A two-electron InSb quantum dot in a magnetic field

Two electrons move in a continuous plane with ħω₀ = 3 meV of parabolic confinement and a perpendicular field of 0.6 T. InSb is modelled by one band with m* = 0.014, dielectric constant 16.8 and |g*| = 51, taking 1 hartree = 27211.4 meV and μ_B = 0.057884 meV/T as exact. Is the ground state a singlet or a triplet?

Bounds on ε, on energies and on the fields at which levels change order are rounded outwards (lower ones down, upper ones up). Percentages come from the printed bounds.

In meV, ½ħω_c = 0.057884 × 0.6/0.014 = 2.48074, ħω = √(3² + 2.48074²) = 3.89282, and the effective hartree is 27211.4 × 0.014/16.8² = 1.34977. So the relative motion is p² + r²/4 + λ/r with λ = √(1.34977/3.89282) = 0.588841. If λ/r raises its lowest level of angular momentum m by ε, the energy is 3.89282(2 + m + ε) − 2.48074m, less 51 × 0.057884 × 0.6 = 1.7713 for the triplets of odd m. Only m ≥ 0 can win.

In the free state, Bazley gives ε ≥ min(λ/⟨r⟩, 2), and first order ε ≤ λ⟨r⟩/(2m + 1). The tangent 1/r ≥ 3/2a − r²/2a³ leaves an oscillator.
m | ⟨r⟩ | Bazley | a | tangent | first order
0 | √(π/2) | 0.469 | 1.6 | 0.5520 + 1(√0.7125 − 1), so 0.396 | 0.739
1 | (3/2)√(π/2) | 0.313 | 2.1 | 0.4206 + 2(√0.8728 − 1), so 0.289 | 0.370
2 | (15/8)√(π/2) | 0.250 | 2.5 | 0.35330 + 3(√0.92463 − 1), so 0.238 | 0.277

Now let f be that state times n powers of r. Rayleigh–Ritz gives upper bounds, and the inner projection λ/r ≥ λ|g⟩⟨g|r|g⟩⁻¹⟨g|, on the functions g = (free Hamiltonian − energy)f, gives lower ones.
m | at λ = 0 | simple bounds | n = 8
0 | 7.786 | [9.611, 10.663] | [10.27247, 10.27248]
1 | 7.426 | [8.644, 8.867] | [8.82084, 8.82085]
2 | 10.610 | [11.583, 11.689] | [11.67246, 11.67247]
The tangent at a = 2.9 puts m = 3 above 11.055 even with the Zeeman term, and rises by about 1.3 for each further m. So the ground state is the m = 1 triplet, with the m = 0 singlet 1.45162 to 1.45164 meV higher. The simple bounds already decide among the listed m.

The first five m have these energies at other fields, where a higher m may lie lower.
B (T) | ħω | λ | m = 0 | m = 1 | m = 2 | m = 3 | m = 4
0 | √(9 + 0²) = 3.000 | 0.6708 | [8.145, 8.146] | [10.219, 10.220] | [12.931, 12.932] | [15.780, 15.781] | [18.685, 18.686]
0.15 | √(9 + 0.6202²) = 3.063 | 0.6638 | [8.298, 8.299] | [9.359, 9.360] | [11.954, 11.955] | [13.802, 13.803] | [16.592, 16.593]
0.3 | √(9 + 1.240²) = 3.246 | 0.6448 | [8.736, 8.737] | [8.882, 8.883] | [11.473, 11.474] | [12.437, 12.438] | [15.229, 15.230]
0.9 | √(9 + 3.721²) = 4.780 | 0.5314 | [12.350, 12.351] | [9.510, 9.511] | [12.856, 12.857] | [11.066, 11.067] | [14.660, 14.661]
1.2 | √(9 + 4.961²) = 5.798 | 0.4825 | [14.703, 14.704] | [10.600, 10.601] | [14.568, 14.569] | [11.651, 11.652] | [15.896, 15.897]
1.8 | √(9 + 7.442²) = 8.024 | 0.4101 | [19.764, 19.765] | [13.336, 13.337] | [18.744, 18.745] | [13.761, 13.762] | [19.499, 19.500]

These selected pairs of levels provably change order:
m | n | between (T) | width/upper end | time
0 and 1 | 2 | 0.3241 and 0.3278 | 1.1% | 0.25 s
0 and 1 | 3 | 0.32531 and 0.32552 | 0.065% | 0.23 s
0 and 1 | 4 | 0.32536 and 0.32539 | 0.0092% | 0.21 s
1 and 3 | 8 | 2.48572 and 2.48573 | 0.00040% | 0.32 s